Bosons with three-body repulsion on the triangular tube at filling 1/2

Each site of the infinite triangular tube (three legs, joined by a triangle of rungs at every step) holds any number of bosons, n = b†b. A site has 2 leg bonds and 2 rung bonds.
H = −Σ_leg K_ij − 3 Σ_rung K_ij + Σ u_i, with K_ij = b_i†b_j + h.c. and u = (5/3)n(n − 1)(n − 2).
Bound e, the lowest energy per site at mean density ⟨n⟩ = 1/2.

Bounds and percentage ranges are rounded outwards (lower ends down, upper ends up). Gaps and other percentages come from the printed numbers.

Anderson's bound writes H as a sum of overlapping cluster Hamiltonians h, each at least its lowest level. A chemical potential handles the density: replacing u by v = u + 8n shifts e by 4. Each h conserves N = Σ n, so small N can be diagonalized (levels at or near the minimum are rounded down, to certified floors). For the tail of large N, h is bounded by a sum of one-site floors, since ±K_ij ≤ n_i + n_j.
A leg bond has h = −K₁₂ + (1/8)(v₁ + v₂). On |1, 1⟩, |2, 0⟩ (symmetrized) it is [2, −2; −2, 2]. For N = 0…2 the lowest levels are 0, −0.0001, −0.0001. For whole n the floor is (5/24)n³ − 0.625n² + (5/12)n ≥ 0 on each end, so h ≥ 0 for all N.
A rung bond has 3 times the h of a leg bond.
So e ≥ −4 − 0.0001 − 0.0003 ≥ −4.001.

For the star of bonds around a site, let h be 0.54u + 3.89n at the centre, plus the mean of 0.14u + 0.93n − K over its 2 leg neighbours, plus the mean of 0.32u + 2.9n − 3K over its 2 rung neighbours. For N = 0…6 the lowest levels are 0, −0.056, −0.1128, −0.1136, −0.04, 0.119, 0.378, and none is below 0.762 from there to N = 10. For whole n the floor is 0.9n³ − 2.7n² + 1.69n ≥ 0.7n − 1.62 on the centre, (7/60)n³ − 0.35n² + (119/600)n ≥ 0.7n − 1.505 on each of 2 tips and (4/15)n³ − 0.8n² + (29/60)n ≥ 0.7n − 1.5 on each of 2 tips, so h ≥ 0.7N − 7.63, which is at least 0.07 from N = 11 on. The stars add up to H with u replaced by u + 7.72n, so e ≥ −3.86 − 0.1136 ≥ −3.974.

Trial states bound e from above. The best Gutzwiller product of one-site states that was found has probabilities P(0), P(1), … ≈ 0.592, 0.323, 0.079, 0.006, <0.001, … with |⟨b⟩| = 0.70. From its unrounded amplitudes, on-site energy 0.069 and hopping −3.957 give e ≤ −3.888. Products of clusters of 2 sites, holding 1/6 of the leg bonds and 1/3 of the rung bonds, give −3.891. Matrix-product states of bond dimension 2, 4, 8 and 12 give −3.918, −3.922, −3.922 and −3.922.

In the table, a cluster's bonds first have equal weights within a class, each with its share of its ends. Then each u, n and bond gets its own weight. The chemical potential is optimized for every entry. Sectors up to the listed N (lower for a row's smaller clusters) are certified one by one, on symmetric states, which hold the lowest level by Perron–Frobenius. A double star is a bond and every bond that touches it. A star's rim is the bonds among its tips. 'With all neighbours' adds every adjacent site, and all bonds among them. An asterisk means that the tail's floor is reached, so a higher N could do better. Gaps from the reweighted bounds to −3.922 are relative to T = 3.97, the size of the hopping energy in the matrix-product state.
clusters | sites | N ≤ | states in the largest sector | e ≥ (equal) | e ≥ (reweighted) | gap | seconds
bonds | 2, 2 | 24 | 13 | −4.001 | −4.001 | 2.0% | 0.2
triangles + leg bonds | 3, 2 | 6 | 7 | −4.001 | −4.001 | 2.0% | 0.1
4-rings | 4 | 9 | 55 | −4.001 | −4.001 | 2.0% | 0.1
stars | 5 | 10 | 336 | −3.974 | −3.974 | 1.3% | 0.5
stars with their rims | 5 | 10 | 336 | −3.974 | −3.973 | 1.3% | 0.5
sections 2 sites long | 6 | 12 | 561 | −3.969 | −3.969 | 1.2% | 0.3
double stars | 8, 7 | 21 | 192049 | −3.958 | −3.954 | 0.81% | 270
bonds with all neighbours | 8, 7 | 16 | 62997 | −3.970* | −3.954* | 0.81% | 36
triangles with all neighbours | 9 | 17 | 91806 | −4.001* | −4.001* | 2.0% | 33

Once averaged over the lattice's symmetries, a state has the same ⟨n⟩, ⟨u⟩ and ⟨K⟩ throughout each class, and reweighting exploits that. The optimum of the equally weighted double stars has these uncertified averages (leaving out a cluster whose bonds' best weights are nearly 0, where any missing share lies):
part | averages | its best share of the class's u or K
α: 2 sites of degree 4 | ⟨n⟩ = 0.51, ⟨u⟩ = 0.028 | 0.64
β: 2 sites of degree 1 | ⟨n⟩ = 0.47, ⟨u⟩ = 0.020 | 0.03
γ: 4 sites of degree 1 | ⟨n⟩ = 0.51, ⟨u⟩ = 0.022 | 0.32
1 leg bond α–α | ⟨K⟩ = 0.99 | 0.73
2 leg bonds α–β | ⟨K⟩ = 0.97 | 0.26
4 rung bonds α–γ | ⟨K⟩ = 1.02 | 0.99
After reweighting, ⟨u⟩ = 0.029 on sites, ⟨K⟩ = 0.99 on leg bonds and ⟨K⟩ = 1.00 on rung bonds. Leaving the weights of n, of u or of the bonds unoptimized gives −3.957, −3.955 or −3.957. With all weights free, also making equivalent sites agree on every P(n) up to n = 4 gives −3.953. Thus −3.953 ≤ e ≤ −3.922, and the Gutzwiller bound is too high by 0.85% to 1.7% of T.

With the hopping scaled by s, using reweighted sections 2 sites long:
s | e ≥ | Gutzwiller e ≤ | its largest |⟨b⟩|
1/4 | −0.984 | −0.945 | 0.69
1/2 | −1.977 | −1.918 | 0.70
3/4 | −2.972 | −2.900 | 0.70
5/4 | −4.967 | −4.878 | 0.70
3/2 | −5.965 | −5.870 | 0.70
2 | −7.963 | −7.859 | 0.71
As e is concave in s, the true hopping energy at s = 1 is at least (−7.963 + 3.922)/1 = −4.041 and at most (−3.922 + 0.984)/0.75 < −3.917.